Which operators carry a lower bound: 10 electrons in 7 orbitals of glycolic acid with its O1–H6 bond stretched to 1.10 Å

Glycolic acid (C₂H₄O₃, SMILES OCC(=O)O, with its heavy atoms numbered from the left), with its O1–H6 bond stretched from 0.97 to 1.10 Å. Its heavy atoms lie in the xy plane. Bond lengths in Å: O1–C2 1.40. We keep 10 electrons in 7 localized RHF/6-31G orbitals, and freeze the other 30. Filled in the mean field: 1 = σ(O1–C2), 2 = sp(O1), 3 = p(O4), 4 = pz(O1), 5 = σ(O1–H6). Empty: 6 = σ*(O1–H6), 7 = σ*(O1–C2).

Let a_p and b_p remove an up and a down electron from orbital p, and E_pq = a_p†a_q + b_p†b_q. Then H = Σ h_pq E_pq + ½ Σ (pq|rs) (E_pq E_rs − δ_qr E_ps) is defined by these rounded integrals, with h_pq = h_qp and (pq|rs) = (qp|rs) = (rs|pq). Any others are set to zero. That can drop small repulsion integrals, apart from their mean field, which we add to h. With that and the rounding, this H is only a model of the active space. Energies are in millihartree.
h11 = −5542, h22 = −5602, h33 = −2960, h44 = −5396, h55 = −5484, h66 = −4118, h77 = −4153, h12 = −310, h13 = −10, h15 = −331, h16 = 80, h17 = −965, h23 = −2, h25 = −304, h26 = −19, h27 = −33, h35 = 23, h36 = 145, h37 = −11, h56 = −929, h57 = −9, h67 = 117
(11|11) = 790, (11|22) = 575, (11|33) = 219, (11|44) = 624, (11|55) = 542, (11|66) = 458, (11|77) = 693, (22|22) = 891, (22|33) = 182, (22|44) = 715, (22|55) = 577, (22|66) = 504, (22|77) = 533, (33|33) = 728, (33|44) = 200, (33|55) = 239, (33|66) = 260, (33|77) = 216, (44|44) = 764, (44|55) = 626, (44|66) = 524, (44|77) = 556, (55|55) = 778, (55|66) = 666, (55|77) = 488, (66|66) = 658, (66|77) = 417, (77|77) = 670
(12|12) = 35, (14|14) = 51, (15|15) = 34, (16|16) = 22, (17|17) = 183, (24|24) = 100, (25|25) = 36, (26|26) = 38, (27|27) = 40, (36|36) = 12, (45|45) = 53, (46|46) = 22, (47|47) = 25, (56|56) = 181, (57|57) = 23, (67|67) = 16
(11|12) = 40, (11|15) = 44, (11|16) = −15, (11|17) = 85, (11|25) = −13, (11|26) = −27, (11|27) = 56, (11|35) = −8, (11|36) = −21, (11|56) = 140, (11|57) = 32, (11|67) = −14, (22|12) = 22, (22|15) = −19, (22|16) = −48, (22|17) = 175, (22|23) = 9, (22|25) = 15, (22|26) = −22, (22|27) = −24, (22|35) = −10, (22|36) = −25, (22|56) = 175, (22|57) = −32, (22|67) = −54, (33|15) = 11, (33|16) = 8, (33|17) = −8, (33|26) = 12, (33|27) = 7, (33|35) = −6, (33|36) = 58, (33|37) = 11, (33|56) = −28, (44|12) = 32, (44|15) = 28, (44|16) = −14, (44|17) = 172, (44|25) = 31, (44|27) = 7, (44|35) = −9, (44|36) = −26, (44|56) = 172, (44|67) = −24, (55|12) = −10, (55|15) = 35, (55|16) = 23, (55|17) = 142, (55|25) = 46, (55|26) = 48, (55|27) = −23, (55|36) = −36, (55|56) = 91, (55|57) = 8, (55|67) = −7, (66|15) = 11, (66|16) = 21, (66|17) = 114, (66|25) = 24, (66|26) = 42, (66|27) = −15, (66|35) = 7, (66|36) = −36, (66|67) = −11, (77|12) = 21, (77|15) = 27, (77|16) = −16, (77|17) = 30, (77|26) = −18, (77|27) = 45, (77|35) = −7, (77|36) = −17, (77|56) = 125, (77|57) = 24, (77|67) = −16
(12|16) = −12, (12|17) = 25, (12|25) = −22, (12|26) = −26, (12|27) = 29, (12|56) = 8, (12|67) = −6, (14|24) = 39, (14|45) = 25, (14|46) = 8, (14|47) = 30, (15|16) = 19, (15|17) = 13, (15|56) = 19, (15|57) = 23, (15|67) = 16, (16|26) = 11, (16|56) = −18, (16|57) = 14, (16|67) = 16, (17|25) = 8, (17|27) = −9, (17|36) = −9, (17|56) = 70, (17|67) = −12, (24|45) = 40, (24|46) = 16, (24|47) = 19, (25|26) = 32, (25|27) = −26, (25|56) = 21, (25|57) = −9, (26|27) = −25, (26|56) = −8, (27|57) = 9, (35|56) = −14, (45|46) = 28, (45|47) = 12, (56|57) = 6, (56|67) = −11, (57|67) = 15

E₀ is the lowest energy of this finite-basis H for 10 electrons with total spin 0. ⟨H⟩ is linear in the moments γ_pq = ⟨E_pq⟩ and Γ(pq|rs) = ⟨E_pq E_rs⟩ − δ_qr γ_ps, the spin-free one- and two-electron reduced density matrices (RDMs). As H is real, we can take the state to be real, with γ_pq = γ_qp and Γ(pq|rs) = Γ(rs|pq) = Γ(qp|sr). Minimizing ⟨H⟩ over all values of the moments that meet a chosen set of necessary conditions is a semidefinite program, and gives a lower bound (the variational 2-RDM method, or bootstrap).

Our operators are the excitations E_pq, the triplet excitations M_pq = √6 b_p†a_q, the singlet pairs S_pq = b_q a_p + b_p a_q, the triplet pairs T_pq = √6 a_q a_p, the hole pairs S† and T†, and c_p = √2 a_p and c†. The square roots only clear fractions. Averaging a state over all directions of its spin leaves γ and Γ unchanged, so we always do so, for trial states too. Then γ and Γ determine the averages of our operators' products. Normal ordering gives
⟨E_pq†E_rs⟩ = δ_pr γ_qs + Γ(qp|rs)
⟨M_pq†M_rs⟩ = 3δ_pr γ_qs − Γ(qp|rs) − 2Γ(qs|rp)
⟨S_pq†S_rs⟩ = Γ(pr|qs) + Γ(ps|qr)
⟨T_pq†T_rs⟩ = Γ(pr|qs) − Γ(ps|qr)
For holes, add 2δ_pq w_rs + 2δ_rs w_pq − δ_ps w_rq − δ_rq w_ps to each Γ(pq|rs), where w = δ − γ.

The N-representability conditions that we impose are:
- Sum rules, two for the number of electrons and one for the total spin: R = Σ γ_pp − 10, R_pq = Σ_r Γ(pq|rr) − 9γ_pq and V_pq = Σ_r Γ(pr|rq) + 3γ_pq are zero.
- Box bounds: 0 ≤ γ_pp ≤ 2, 0 ≤ Γ(pp|qq) ≤ 4, and any other γ is within ±1 and Γ within ±2.
- ⟨A†A⟩ ≥ 0 for each single operator A above.
- The square O†O has ⟨O†O⟩ ≥ 0 for every real combination O of the operators in a chosen basis, so that their moment matrix ⟨A†B⟩ is positive semidefinite. It has a block for each type of operator, and the constant 1 counts as type E. Complete blocks give the P (S, T), Q (S†, T†) and G (E, M) conditions.

This H is small enough to diagonalize, so we do that first. To make a trial state, we take the main kets of the exact lowest state, and optimize and round their amplitudes. This trial state, which we don't normalize, gives an upper bound. In its kets, pq creates the singlet pair a_p†b_q† + a_q†b_p†, and pp creates a_p†b_p†.
ψ = 200|11 22 33 44 55⟩ − 22|11 22 33 44 66⟩ − 18|22 33 44 55 77⟩ − 4|11 25 33 44 66⟩ − 4|11 33 44 55 66⟩ − 4|11 33 44 55 77⟩ − 4|15 22 33 44 66⟩ − 4|17 22 33 44 56⟩ − 3|11 22 33 55 66⟩ − 3|11 22 33 55 77⟩ + 3|11 33 44 55 67⟩ − 3|12 33 44 55 77⟩ − 2|11 22 33 44 56⟩ − 2|11 22 33 44 77⟩ + 2|15 22 33 44 67⟩ − 2|22 33 44 55 66⟩ + 2|22 33 44 66 77⟩ − |15 22 33 44 77⟩ + |17 22 36 44 55⟩
Its energy is U ≈ −28686.244, and its correlation energy, counted from its first ket, is 47. The orbitals hold 1.98, 2.00, 2.00, 2.00, 1.97, 0.03 and 0.02 electrons. By the gap we mean U minus the lower bound, and by a gain or loss a rise or fall of the lower bound. We also use E₀ to judge our progress and decide when to stop.

We start with all 211 operators in the basis. The bound is then −28688.394, and the gap is 2.150. Adding the T1 and T2 conditions as well, ⟨O†O + OO†⟩ ≥ 0 for every cubic O, would leave 0.712. The question is which of our operators the bound needs, if we let the gap grow to a limit of about 14. Choices are made before rounding, and ties or very near ties are broken arbitrarily. Gains, losses and computed bounds follow from the rounded gaps, so a very small gain or loss shows as zero. Moments, matrix entries, weights and other diagnostics are each rounded from unrounded values, so they can disagree in the last digits, or show as zero when small. Numbers are computed in floating point unless they are called proved. Proved bounds are rounded outwards, and the windows between them come from the printed numbers, as do percentages. By the minimizer we mean the optimal moments, taken near their analytic centre if they aren't unique.

Leaving aside the smallest blocks:
block | operators | gap without it | gap with no other block
E | 50 | 59.3 | 59.5
M | 49 | 4.65 | 825
S | 28 | 3.04 | 6385
S† | 28 | 8.67 | 4310
T | 21 | 2.150 | 15771
T† | 21 | 3.15 | 15169

The dual solution is a certificate: it writes ⟨H⟩ as the bound plus nonnegative terms, such as weighted squares. A term's slack is its value in ψ, so the slacks add up to the gap and show where the bound, or ψ, falls short. In a tight certificate, an operator's square can therefore have a large weight only if the operator nearly annihilates ψ. A certificate's split into squares isn't unique, so squares that we quote in different places can come from different splits.

These are some of the certificate's main squares:
weight | operator | slack
525 | E17 + 0.2 E44 + 0.17 E56 − 1.21 + … | 0.25
392 | E56 − 0.25 E35 + 0.22 E11 − 1.16 + … | 0.22
70 | M17 + 0.34 M77 + 0.27 M56 − 0.22 M32 + … | 0.06
63 | E11 + 0.81 E77 + 0.78 E51 − 2.01 + … | 0.42
35 | M56 + 0.27 M36 + 0.25 M21 − 0.25 M25 + … | 0.06
Since E17 puts an electron into the nearly full σ(O1–C2), it nearly annihilates ψ, and its square averages to only 0.022 there.
Since E56 puts an electron into the nearly full σ(O1–H6), it nearly annihilates ψ, and its square averages to only 0.031 there.
The sum E11 + E77 counts the electrons in σ(O1–C2) and σ*(O1–C2) together, and that number fluctuates much less than its parts: its variance is 0.0049 in ψ, against 0.036 for E11 alone.

Losses from leaving out sum rules instead: the R_pp → 0.000; the other R_pq → 0.000; the spin rules → 0.258; all but R → 0.544.

We first remove the whole of blocks T, c and c†, which leaves a gap of 2.150. We then try removing each operator in turn, and drop E13, E24, E32, E33, E34, E42, E43, E46, E64, M13, M23, M24, M31, M34, M37, M42, M43, M44, M46, M47, M64, M73, M74, S13, S14, S23, S24, S27, S34, S35, S36, S37, S45, S46, S47, S57, S23†, S24†, S34†, S35†, T34†, T36† and T47†, which add little. That leaves a gap of 2.217. From here we remove one operator at a time. Removing an operator is like adding an infinite ε to its diagonal entry in the moment matrix. As ε grows, the bound falls at the rate Z, the operator's diagonal entry in the certificate's Gram matrix. But Z shrinks as other operators take over, at first over the range r = −Z/(dZ/dε). So Zr is a rough guide to the loss. It is usually too low, and far too low if the others can't take over fully. One extra solve gives Z and r for every operator, from the interior-point solver's Hessian on the central path at a barrier weight of gap/200. The first time, we try every removal by solving again. After that we try the four with the least Zr, five at random, and those that lost least when last tried. We take the one that loses least, and the tables show it with a random sample of the others that we tried.

Next we remove these, with the gap after each: E31 → 2.219; E23 → 2.221; M54 → 2.224; M14 → 2.224; M41 → 2.224; M45 → 2.224; E74 → 2.226; S26 → 2.230; M67 → 2.233; E47 → 2.237; S16 → 2.241; M75 → 2.245; T15† → 2.252; T12† → 2.258; S33 → 2.264; M76 → 2.272; M53 → 2.279; E53 → 2.287; M35 → 2.294; E73 → 2.303; E54 → 2.315; T25† → 2.329; S17 → 2.348; S13† → 2.367; S47† → 2.389; S46† → 2.389; S14† → 2.414; S45† → 2.414; E45 → 2.426; E14 → 2.428; E41 → 2.428; T37† → 2.452.

With 101 operators left, the gap is 2.452. We try 8 removals, and show 7.
operator | Z | r | Zr | loss
E36 | 31 | 0.0019 | 0.059 | 13.40
E37 | 16 | 0.0021 | 0.034 | 0.027
E62 | 0.30 | 1.1 | 0.33 | 0.68
M63 | 0.0068 | 3.9 | 0.027 | 0.039
S56 | 3.4 | 0.0094 | 0.032 | 0.064
S67 | 2.2 | 0.010 | 0.022 | 0.039
S11† | 48 | 0.0050 | 0.24 | 93.9
We remove E37, which moves an electron from σ*(O1–C2) to p(O4).
The new minimizer has Γ(37|75) = 0.0030 (−0.0001 in ψ; coefficient 0 in ⟨H⟩) and γ67 = −0.0011 (−0.0031 in ψ; coefficient 234 in ⟨H⟩, counting every term with this moment). For A = E37, B = E36 and C = E57,
⟨A†A⟩ = γ77 + Γ(37|73) = 0.0004
⟨A†B⟩ = γ67 + Γ(36|73) = 0.0018, ⟨B†B⟩ = γ66 + Γ(36|63) = 0.001
⟨A†C⟩ = Γ(37|75) = 0.0030, ⟨B†C⟩ = Γ(36|75) = 0.0001, ⟨C†C⟩ = γ77 + Γ(57|75) = 0.002
So O = A − 0.6B − 0.6C has ⟨O†O⟩ = −0.0042, against 0.00053 in ψ.

With 100 operators left, the gap is 2.479. We try 15 removals, and show 6.
operator | Z | r | Zr | loss
M15 | 1.5 | 0.031 | 0.047 | 0.062
M26 | 32 | 0.0044 | 0.14 | 0.376
M36 | 30 | 0.0046 | 0.14 | 20.33
S56 | 3.6 | 0.0093 | 0.033 | 0.070
S67 | 2.2 | 0.010 | 0.022 | 0.028
S37† | 28 | 0.00085 | 0.024 | 47.1
We remove S67, which takes a singlet pair from σ*(O1–H6) and σ*(O1–C2).
The new minimizer has Γ(66|67) = −0.0048 (−0.0021 in ψ; coefficient −22 in ⟨H⟩) and Γ(56|56) = −0.224 (−0.216 in ψ; coefficient 181 in ⟨H⟩). For A = S66, B = S67, C = S55 and D = S25,
⟨A†A⟩ = 2Γ(66|66) = 0.0616
⟨A†B⟩ = 2Γ(66|67) = −0.0096, ⟨B†B⟩ = Γ(66|77) + Γ(67|76) = 0.0092
⟨A†C⟩ = 2Γ(56|56) = −0.448, ⟨B†C⟩ = 2Γ(56|57) = −0.007, ⟨C†C⟩ = 2Γ(55|55) = 3.93
⟨A†D⟩ = 2Γ(26|56) = 0.084, ⟨B†D⟩ = Γ(26|57) + Γ(27|56) = 0.006, ⟨C†D⟩ = 2Γ(25|55) = 0.00, ⟨D†D⟩ = Γ(22|55) + Γ(25|52) = 1.97
So O = A + 0.9B + 0.12C − 0.05D has ⟨O†O⟩ = −0.0047, against 0.0024 in ψ.

With 99 operators left, the gap is 2.507. We try 11 removals, and show 6.
operator | Z | r | Zr | loss
M27 | 35 | 0.0039 | 0.14 | 2.45
M52 | 2.7 | 0.018 | 0.049 | 0.043
M63 | 0.0069 | 4.0 | 0.028 | 0.037
M77 | 73 | 0.0058 | 0.42 | 0.59
S22 | 0.062 | 2.2 | 0.14 | 0.205
S56 | 3.3 | 0.0092 | 0.030 | 0.061
We remove M63, which moves an electron from p(O4) to σ*(O1–H6) and flips its spin.
The new minimizer has Γ(33|66) = 0.069 (0.063 in ψ). For A = M36, B = M55 and C = M63,
⟨A†A⟩ = 3γ66 − 2Γ(33|66) − Γ(36|63) = 0.00048
⟨A†B⟩ = −2Γ(35|56) − Γ(36|55) = −0.0014, ⟨B†B⟩ = 3γ55 − 3Γ(55|55) = 0.011
⟨A†C⟩ = −3Γ(36|36) = 0.062, ⟨B†C⟩ = −2Γ(35|56) − Γ(36|55) = 0.00, ⟨C†C⟩ = 3γ33 − 2Γ(33|66) − Γ(36|63) = 5.89
So O = A + 0.1B − 0.01C has ⟨O†O⟩ = −0.00034, against 0.00073 in ψ.

With 98 operators left, the gap is 2.544. We try 10 removals, and show 6.
operator | Z | r | Zr | loss
E57 | 71 | 0.0078 | 0.55 | 0.97
M15 | 1.4 | 0.031 | 0.043 | 0.053
M52 | 2.7 | 0.018 | 0.049 | 0.043
S56 | 3.3 | 0.0093 | 0.031 | 0.064
S17† | 16 | 0.0072 | 0.12 | 120.3
S27† | 47 | 0.0015 | 0.071 | 76.1
We remove M52, which moves an electron from sp(O1) to σ(O1–H6) and flips its spin.
The new minimizer has Γ(22|25) = 0.0057 (0.0041 in ψ; coefficient 30 in ⟨H⟩). For A = M22, B = M33, C = M52 and D = M12,
⟨A†A⟩ = 3γ22 − 3Γ(22|22) = 0.00588
⟨A†B⟩ = −Γ(22|33) − 2Γ(23|32) = 0.00009, ⟨B†B⟩ = 3γ33 − 3Γ(33|33) = 0.0006
⟨A†C⟩ = −3Γ(22|25) = −0.01709, ⟨B†C⟩ = −2Γ(23|35) − Γ(25|33) = 0.0009, ⟨C†C⟩ = 3γ22 − 2Γ(22|55) − Γ(25|52) = 0.0862
⟨A†D⟩ = −3Γ(12|22) = −0.00864, ⟨B†D⟩ = −Γ(12|33) − 2Γ(13|32) = 0.0007, ⟨C†D⟩ = −Γ(12|25) − 2Γ(15|22) = −0.0174, ⟨D†D⟩ = 3γ22 − 2Γ(11|22) − Γ(12|21) = 0.0591
So O = A − 0.5B + 0.25C + 0.2D has ⟨O†O⟩ = −0.00041, against 0.0012 in ψ.

Next we remove these, with the gap after each: M15 → 2.644; T46† → 2.687; T14† → 2.726.

With 94 operators left, the gap is 2.726. We try 10 removals, and show 6.
operator | Z | r | Zr | loss
E12 | 5.8 | 0.014 | 0.081 | 0.130
S66 | 37 | 0.0073 | 0.27 | 0.77
S37† | 28 | 0.00084 | 0.024 | 47.3
T13† | 12 | 0.0033 | 0.040 | 0.080
T23† | 36 | 0.0011 | 0.040 | 0.055
T27† | 45 | 0.0048 | 0.22 | 0.28
We remove T23†, which puts a triplet pair into sp(O1) and p(O4).
The new minimizer has Γ(25|33) = 0.013 (0.010 in ψ; coefficient 0 in ⟨H⟩) and Γ(23|35) = −0.0074 (−0.0049 in ψ; coefficient 0 in ⟨H⟩). For A = T23† and B = T35†,
⟨A†A⟩ = 6 − 3γ22 − 3γ33 + Γ(22|33) − Γ(23|32) = 0
⟨A†B⟩ = 3γ25 + Γ(23|35) − Γ(25|33) = −0.0013, ⟨B†B⟩ = 6 − 3γ33 − 3γ55 + Γ(33|55) − Γ(35|53) = 0.0004
So O = A + 0.9B has ⟨O†O⟩ = −0.0020, against 0 in ψ.

Next we remove these, with the gap after each: S56 → 2.835; T67† → 2.878; T45† → 2.924; T24† → 2.924.

With 89 operators left, the gap is 2.924. We try 10 removals, and show 7.
operator | Z | r | Zr | loss
M32 | 5.9 | 0.0067 | 0.040 | 36.0
M57 | 9.0 | 0.019 | 0.17 | 48.2
S12 | 0.076 | 0.94 | 0.071 | 0.063
S25 | 0.064 | 0.79 | 0.051 | 0.031
S37† | 30 | 0.00087 | 0.026 | 47.3
T27† | 41 | 0.0052 | 0.21 | 0.23
T35† | 24 | 0.0022 | 0.053 | 0.08
We remove S25, which takes a singlet pair from sp(O1) and σ(O1–H6).

Next we remove these, with the gap after each: T13† → 3.03; T35† → 3.03; T16† → 3.11.

With 85 operators left, the gap is 3.11. We try 11 removals, and show 8.
operator | Z | r | Zr | loss
E12 | 5.5 | 0.013 | 0.072 | 0.10
E16 | 50 | 0.011 | 0.55 | 14.57
M65 | 1.3 | 1.5 | 2.0 | 1.78
S12 | 0.086 | 1.0 | 0.086 | 0.11
S15 | 0.065 | 1.1 | 0.072 | 0.09
S66 | 10 | 0.0046 | 0.046 | 0.59
S25† | 72 | 0.0042 | 0.30 | 160.5
S37† | 38 | 0.00076 | 0.029 | 47.4
We remove S15, which takes a singlet pair from σ(O1–C2) and σ(O1–H6).

Next we remove S12, which leaves a gap of 3.30.

With 83 operators left, the gap is 3.30. We try 13 removals, and show 7.
operator | Z | r | Zr | loss
E12 | 6.3 | 0.014 | 0.088 | 0.11
E21 | 21 | 0.0036 | 0.076 | 0.12
M12 | 5.4 | 0.026 | 0.14 | 0.13
M32 | 6.1 | 0.0071 | 0.043 | 36.0
S66 | 6.7 | 0.011 | 0.074 | 0.55
S15† | 38 | 0.0053 | 0.20 | 100.3
S37† | 35 | 0.00086 | 0.030 | 47.5
We remove E12, which moves an electron from sp(O1) to σ(O1–C2).
The new minimizer has Γ(12|63) = −0.009 (0.000 in ψ; coefficient 0 in ⟨H⟩) and Γ(36|63) = −0.0348 (−0.0315 in ψ; coefficient 12 in ⟨H⟩). For A = E36 and B = E12,
⟨A†A⟩ = γ66 + Γ(36|63) = 0.0008
⟨A†B⟩ = Γ(12|63) = −0.0091, ⟨B†B⟩ = γ22 + Γ(12|21) = 0.021
So O = A + 0.4B has ⟨O†O⟩ = −0.0031, against 0.0035 in ψ.

Next we remove these, with the gap after each: S44 → 3.48; S22 → 3.59.

With 80 operators left, the gap is 3.59. We try 14 removals, and show 7.
operator | Z | r | Zr | loss
E11 | 164 | 0.0047 | 0.77 | 14.95
E52 | 7.5 | 0.019 | 0.14 | 0.24
M12 | 5.6 | 0.026 | 0.15 | 0.15
M16 | 4.4 | 0.025 | 0.11 | 20.45
M32 | 6.2 | 0.0072 | 0.045 | 36.0
S37† | 32 | 0.0010 | 0.032 | 47.9
S77† | 0.91 | 0.92 | 0.84 | 51.8
We remove M12, which moves an electron from sp(O1) to σ(O1–C2) and flips its spin.
The new minimizer has Γ(33|66) = 0.072 (0.063 in ψ) and Γ(12|63) = −0.011 (0.000 in ψ; coefficient 0 in ⟨H⟩). For A = M36, B = M21 and C = M12,
⟨A†A⟩ = 3γ66 − 2Γ(33|66) − Γ(36|63) = 0.0008
⟨A†B⟩ = −Γ(12|36) − 2Γ(16|32) = 0.0009, ⟨B†B⟩ = 3γ11 − 2Γ(11|22) − Γ(12|21) = 0.014
⟨A†C⟩ = −Γ(12|63) − 2Γ(13|62) = 0.0112, ⟨B†C⟩ = −3Γ(12|12) = −0.019, ⟨C†C⟩ = 3γ22 − 2Γ(11|22) − Γ(12|21) = 0.059
So O = A − 0.4B − 0.3C has ⟨O†O⟩ = −0.0037, against 0.0041 in ψ.

Next we remove these, with the gap after each: E52 → 3.92; M61 → 4.20; S55 → 4.56; T56† → 4.88; S11 → 4.91; S66 → 4.91; S77 → 4.91.

With 72 operators left, the gap is 4.91. We try 12 removals, and show 9.
operator | Z | r | Zr | loss
1 | 5333 | 0.00020 | 1.1 | 63.4
E35 | 25 | 0.0049 | 0.12 | 56.0
M26 | 23 | 0.0081 | 0.19 | 0.84
M32 | 6.3 | 0.0091 | 0.057 | 36.0
M36 | 23 | 0.0072 | 0.17 | 20.93
S11† | 50 | 0.0069 | 0.35 | 175.2
S36† | 79 | 0.0076 | 0.60 | 27.5
S37† | 32 | 0.0014 | 0.045 | 47.8
T27† | 52 | 0.010 | 0.52 | 0.35
We remove T27†, which puts a triplet pair into sp(O1) and σ*(O1–C2). That makes the constant matter more: its loss rises from 63.4 to 91.9.
The new minimizer has Γ(22|67) = 0.017 (−0.004 in ψ; coefficient −108 in ⟨H⟩) and Γ(26|72) = −0.010 (0.002 in ψ; coefficient −50 in ⟨H⟩). For A = T27†, B = T26† and C = T57†,
⟨A†A⟩ = 6 − 3γ22 − 3γ77 + Γ(22|77) − Γ(27|72) = 0.006
⟨A†B⟩ = −3γ67 + Γ(22|67) − Γ(26|72) = 0.0068, ⟨B†B⟩ = 6 − 3γ22 − 3γ66 + Γ(22|66) − Γ(26|62) = 0.005
⟨A†C⟩ = −3γ25 + Γ(25|77) − Γ(27|75) = −0.022, ⟨B†C⟩ = Γ(25|67) − Γ(27|65) = 0.002, ⟨C†C⟩ = 6 − 3γ55 − 3γ77 + Γ(55|77) − Γ(57|75) = 0.08
So O = A − 0.7B + 0.3C has ⟨O†O⟩ = −0.0079, against 0.0013 in ψ.

With 71 operators left, the gap is 5.26. We try 8 removals, and show 7.
operator | Z | r | Zr | loss
E75 | 0.15 | 1.5 | 0.23 | 0.37
M11 | 143 | 0.026 | 3.7 | 4.65
M32 | 5.8 | 0.010 | 0.058 | 35.9
M57 | 5.4 | 0.022 | 0.12 | 48.1
S66† | 1.6 | 0.70 | 1.1 | 48.0
T17† | 72 | 0.0071 | 0.51 | 0.20
T26† | 3.9 | 0.011 | 0.043 | 0.03
We remove T26†, which puts a triplet pair into sp(O1) and σ*(O1–H6).
The new minimizer has γ77 = 0.025 (0.022 in ψ) and γ66 = 0.038 (0.032 in ψ). For A = T17†, B = T26† and C = T57†,
⟨A†A⟩ = 6 − 3γ11 − 3γ77 + Γ(11|77) − Γ(17|71) = 0.0023
⟨A†B⟩ = Γ(12|76) − Γ(16|72) = 0.0019, ⟨B†B⟩ = 6 − 3γ22 − 3γ66 + Γ(22|66) − Γ(26|62) = 0.0041
⟨A†C⟩ = −3γ15 + Γ(15|77) − Γ(17|75) = −0.0136, ⟨B†C⟩ = Γ(25|67) − Γ(27|65) = 0.0027, ⟨C†C⟩ = 6 − 3γ55 − 3γ77 + Γ(55|77) − Γ(57|75) = 0.080
So O = A − 0.5B + 0.2C has ⟨O†O⟩ = −0.0014, against 0.0022 in ψ.

Next we remove these, with the gap after each: T17† → 5.46; T57† → 5.46.

With 68 operators left, the gap is 5.46. We try 14 removals, and show 9.
operator | Z | r | Zr | loss
E26 | 45 | 0.010 | 0.45 | 1.48
E36 | 25 | 0.0047 | 0.12 | 15.06
E65 | 7.5 | 1.6 | 12 | 23.44
E75 | 0.15 | 1.5 | 0.23 | 0.37
M32 | 5.7 | 0.010 | 0.057 | 36.0
M57 | 5.2 | 0.023 | 0.12 | 48.1
M62 | 0.11 | 2.5 | 0.28 | 0.40
M72 | 0.13 | 2.7 | 0.35 | 0.59
S37† | 28 | 0.0017 | 0.048 | 47.6
We remove E75, which moves an electron from σ(O1–H6) to σ*(O1–C2).
The new minimizer has Γ(57|75) = −0.0242 (−0.0210 in ψ; coefficient 23 in ⟨H⟩) and Γ(17|57) = 0.037 (0.009 in ψ; coefficient 0 in ⟨H⟩). For A = E57, B = E17, C = E71 and D = E75,
⟨A†A⟩ = γ77 + Γ(57|75) = 0.00224
⟨A†B⟩ = Γ(17|75) = −0.00291, ⟨B†B⟩ = γ77 + Γ(17|71) = 0.0243
⟨A†C⟩ = Γ(17|57) = 0.0370, ⟨B†C⟩ = Γ(17|17) = −0.187, ⟨C†C⟩ = γ11 + Γ(17|71) = 1.98
⟨A†D⟩ = Γ(57|57) = −0.0550, ⟨B†D⟩ = Γ(17|57) = 0.037, ⟨C†D⟩ = γ15 + Γ(17|75) = 0.01, ⟨D†D⟩ = γ55 + Γ(57|75) = 1.94
So O = A − 0.26B − 0.04C + 0.03D has ⟨O†O⟩ = −0.00044, against 0.0017 in ψ.

With 67 operators left, the gap is 5.83. We try 10 removals, and show 7.
operator | Z | r | Zr | loss
E63 | 0.12 | 5.8 | 0.70 | 0.58
M16 | 5.9 | 0.022 | 0.13 | 52.1
M62 | 0.11 | 2.5 | 0.28 | 0.34
M72 | 0.12 | 2.7 | 0.32 | 0.54
S16† | 19 | 0.0084 | 0.16 | 55.6
S37† | 29 | 0.0017 | 0.049 | 47.9
S56† | 54 | 0.014 | 0.76 | 122.7
We remove M62, which moves an electron from sp(O1) to σ*(O1–H6) and flips its spin.
The new minimizer has Γ(55|66) = 0.016 (0.010 in ψ) and Γ(56|56) = −0.229 (−0.216 in ψ; coefficient 181 in ⟨H⟩). For A = M56, B = M26, C = M65 and D = M62,
⟨A†A⟩ = 3γ66 − 2Γ(55|66) − Γ(56|65) = 0.0832
⟨A†B⟩ = −2Γ(25|66) − Γ(26|65) = −0.0197, ⟨B†B⟩ = 3γ66 − 2Γ(22|66) − Γ(26|62) = 0.018
⟨A†C⟩ = −3Γ(56|56) = 0.686, ⟨B†C⟩ = −3Γ(26|56) = −0.163, ⟨C†C⟩ = 3γ55 − 2Γ(55|66) − Γ(56|65) = 5.87
⟨A†D⟩ = −3Γ(26|56) = −0.163, ⟨B†D⟩ = −3Γ(26|26) = 0.188, ⟨C†D⟩ = 3γ25 − 2Γ(25|66) − Γ(26|65) = 0.00, ⟨D†D⟩ = 3γ22 − 2Γ(22|66) − Γ(26|62) = 5.88
So O = A − 0.4B − 0.13C + 0.04D has ⟨O†O⟩ = −0.0039, against 0.0051 in ψ.

Next we remove these, with the gap after each: M72 → 6.60; E63 → 7.22; M26 → 8.01.

With 63 operators left, the gap is 8.01. We try 12 removals, and show 6.
operator | Z | r | Zr | loss
E61 | 0.37 | 1.4 | 0.52 | 0.96
E62 | 0.52 | 1.4 | 0.73 | 1.14
E71 | 7.2 | 1.8 | 13 | 54.0
M16 | 3.0 | 0.060 | 0.18 | 52.0
M57 | 4.8 | 0.032 | 0.15 | 48.0
M71 | 0.67 | 1.0 | 0.67 | 1.19
We remove E61, which moves an electron from σ(O1–C2) to σ*(O1–H6).

Next we remove M71, which leaves a gap of 9.92.

With 61 operators left, the gap is 9.92. We try 13 removals, and show 8.
operator | Z | r | Zr | loss
E27 | 95 | 0.022 | 2.1 | 4.97
E35 | 24 | 0.0084 | 0.20 | 56.0
E62 | 0.49 | 1.3 | 0.64 | 0.99
E67 | 42 | 0.066 | 2.8 | 35.4
E72 | 0.63 | 1.4 | 0.88 | 1.25
S27† | 56 | 0.015 | 0.84 | 77.1
S37† | 22 | 0.0053 | 0.12 | 66.0
S67† | 1.2 | 3.4 | 4.1 | 5.61
We remove E62, which moves an electron from sp(O1) to σ*(O1–H6).

Next we remove these, with the gap after each: M65 → 11.98; E15 → 13.14.

Every removal that we try now would take the gap past our limit, so we stop. A check of all the removals shows that the cheapest, of E72, would raise it to 14.45. We end with these 58 operators, for which the bound is −28699.38 and the gap is 13.14:
Block E: 1, E11, E16, E17, E21, E22, E25, E26, E27, E35, E36, E44, E51, E55, E56, E57, E65, E66, E67, E71, E72, E76, E77
Block M: M11, M16, M17, M21, M22, M25, M27, M32, M33, M36, M51, M55, M56, M57, M66, M77
Block S†: all but S13†, S14†, S23†, S24†, S34†, S35†, S45†, S46† and S47†

Losses don't add. Two operators that can stand in for each other lose more together than the sum, and two that need each other lose less. We try a random 40 of the 1003 pairs that share an orbital or a block. These are the three that lose most relative to the sum, the two that lose least, and three more at random:
A | B | without A | without B | without both
E25 | S57† | 44.4 | 54.8 | 197.3
E56 | E66 | 65.6 | 154.9 | 305
E57 | S56† | 26.6 | 246.6 | 333
E66 | E71 | 154.9 | 54.4 | 231.5
E72 | S37† | 1.31 | 66.0 | 67.4
M22 | M32 | 38.5 | 103.1 | 105.1
M77 | S67† | 4.69 | 62.0 | 69.2
S55† | S77† | 404 | 113.0 | 472

The sum-of-squares certificate for the conditions that we chose, rounded to rational numbers and verified in exact arithmetic, proves E₀ ≥ −28699.39. These are some of its main squares:
weight | operator | slack
417 | E17 + 0.34 E44 + 0.32 E55 − 2.14 + … | 0.8
277 | M11 + 0.63 M77 + 0.55 M55 + 0.48 M66 + … | 0.8
247 | E56 + 0.53 E22 + 0.53 E44 − 3.13 + … | 1.4
234 | S11† + 0.26 S12† + 0.21 S15† + 0.1 S77† + … | 0.3
191 | S55† + 0.13 S56† + 0.13 S66† + 0.07 S12† + … | 0.5
131 | E77 + 0.84 E11 − 0.35 E26 − 2.53 + … | 1.3
To see why S11† and S77† go together, note that S11†|22 33 44 55 77⟩ = S77†|11 22 33 44 55⟩. These kets have amplitudes −18 and 200 in ψ, so they cancel in S11† + 0.09 S77†. Its square averages to 0.00047 in ψ, against 0.032 for S11† alone.

With the trial state, we have proved −28699.39 ≤ E₀ ≤ −28686.24, a window of 13.15, or 28% of ψ's correlation energy. Our earlier diagonalization gave E₀ ≈ −28686.94, so the lower bound is off by 12.45 and the upper by 0.70.